Quantum bond vibrations in a C₁₆H₁₂ skeleton with two five-membered rings and one six-membered ring

In a Su–Schrieffer–Heeger model without Coulomb terms, 16 π electrons in all, each of spin ½, move on 16 carbon atoms, bonded along 1–2–3–4–5–6–7–8–9–10–3, 5–9, 6–11–12–13–14–15–16–11. The one-electron matrix h has −t on each of the 18 bonds, and each t is the coordinate of its own untruncated oscillator, with the potential (t − 1)²/κ and the quantum ω. In units of an unstrained bond's hopping, κ = 0.4 and ω = 0.05. Enclose the ground energy E, counted from the free oscillators' zero-point energy.

Bounds are rounded outwards (lower ones down, upper ones up), and both terms of a bond's energy are rounded so as to lower it. The tables' gaps come from the printed numbers.

At t = 1, det(x + h) = x(x − 1)²(x + 1)²(x + 2)(x¹⁰ − 2x⁹ − 12x⁸ + 24x⁷ + 47x⁶ − 98x⁵ − 61x⁴ + 154x³ − 2x² − 68x + 19). The occupied Hückel levels are −2.478, −2.084, −1.705, −1.271, −1.000, −1.000, −0.782, −0.358, which before rounding give −21.357. A Lewis structure that doubles 1–2, 3–10, 4–5, 6–7, 8–9, 11–16, 12–13, 14–15, at t = 1.4, gives E ≤ −8·2.4 = −19.2.

At any geometry the electrons' energy is at least −tr|X|, with X = h − μ, and tr|X| ≤ tr(A + XA⁻¹X)/2 for every matrix A > 0. That is quadratic in the t's, so H lies above a set of softened harmonic oscillators. For μ = 0 and a diagonal A, each atom adds −A/2. A bond gains −ct², with c the mean of 1/A on its two atoms, and its ground energy is −c/(1 − κc) + (ω/2)(√(1 − κc) − 1).
A = 1.9, as in McClelland's bound, gives E ≥ −16·0.95 − 18(0.6667 + 0.0028) = −27.251. Better, take A = 1.4 on the one atom with one bond, 1.8 on the ten atoms with two bonds and 2.2 on the five atoms with three bonds:
one bond of type 1–2: c = 40/63, 1 − κc = 47/63, energy −0.8511 − 0.0035
five bonds of type 2–2: c = 5/9, 1 − κc = 7/9, energy −0.7143 − 0.003
nine bonds of type 2–3: c = 50/99, 1 − κc = 79/99, energy −0.633 − 0.0027
three bonds of type 3–3: c = 5/11, 1 − κc = 9/11, energy −0.5556 − 0.0024
So E ≥ −(1·1.4 + 10·1.8 + 5·2.2)/2 − 1·0.8546 − 5·0.7173 − 9·0.6357 − 3·0.558 = −27.0364.

From above, relaxing the bonds to t = 1 + κp, with p the bond order, moves the levels to −3.02, −2.59, −2.11, −1.56, −1.30, −1.27, −0.97, −0.48, at an elastic cost of 2.633. From the unrounded levels, that determinant gives E ≤ −23.982, and mixing in states with one phonon and one electron–hole pair gives E ≤ −24.007 (20 ms). The unrounded levels' HOMO–LUMO gap goes from 0.358 to 0.481. The tables give upper minus lower bound relative to the upper bound's gain over Hückel, here 2.650. The choice A = |X|, with μ at the Fermi level, makes the inequality exact at one geometry. At the relaxed one its diagonal is 1.24, 1.70, 1.89, 1.47, 1.84, 1.80, 1.57, 1.53, 1.87, 1.46, 1.97, 1.62, 1.70, 1.65, 1.70, 1.62. The first two rows are worked above, and each later bound is a separate certificate with a full matrix A.
A | E ≥ | gap
a number | −27.251 | 122%
by number of bonds | −27.0364 | 114%
|X| with every t ≈ 1.24 | −24.214 | 7.8%
|X| at the relaxed geometry | −24.099 | 3.5%
optimized (30 ms) | −24.093 | 3.2%

At the relaxed geometry the comparison potential touches the true one and is convex, so for classical nuclei that geometry is the global minimum (to 10⁻⁶ in energy). The optimized A leaves frequencies of 0.51 to 0.90 times ω. Against the determinant it loses 0.111, 4.0% of that in the potential's minimum and 96.0% in zero-point energy, while the phonon admixture gains 0.025. Uncertified:
bonds | Hückel p | relaxed t | mean t in the lower bound
1–2 | 0.90 | 1.37 | 1.36
2–3 | 0.42 | 1.15 | 1.16
3–4 | 0.58 | 1.24 | 1.24
3–10 | 0.59 | 1.24 | 1.23
4–5 | 0.57 | 1.22 | 1.23
5–6 | 0.47 | 1.19 | 1.19
5–9 | 0.52 | 1.21 | 1.20
6–7 | 0.58 | 1.23 | 1.23
6–11 | 0.44 | 1.17 | 1.17
7–8 | 0.69 | 1.28 | 1.28
8–9 | 0.51 | 1.19 | 1.20
9–10 | 0.56 | 1.23 | 1.23
11–12, 11–16 | 0.59 | 1.24 | 1.24
12–13, 15–16 | 0.69 | 1.27 | 1.27
13–14, 14–15 | 0.65 | 1.26 | 1.26

one change | range of relaxed t | E ≥, relaxed A | E ≥, optimized A | E ≤ | gap
ω = 0.03 | as above | −24.052 | −24.050 | −23.997 | 2.0%
ω = 0.3 | as above | −24.678 | −24.565 | −24.104 | 17%
ω = 0.5 | as above | −25.141 | −24.896 | −24.163 | 26%
ω = 1 | as above | −26.299 | −25.641 | −24.278 | 47%
κ = 0.1 | 1.04 to 1.09 | −22.043 | −22.042 | −22.019 | 3.5%
κ = 0.2 | 1.08 to 1.18 | −22.727 | −22.726 | −22.681 | 3.4%
κ = 0.3 | 1.12 to 1.27 | −23.412 | −23.410 | −23.344 | 3.3%
κ = 1.2 | 1.32 to 2.13 | unstable | −29.683 | −29.434 | 3.1%
κ = 1.5 | 1.37 to 2.43 | unstable | −31.848 | −31.552 | 2.9%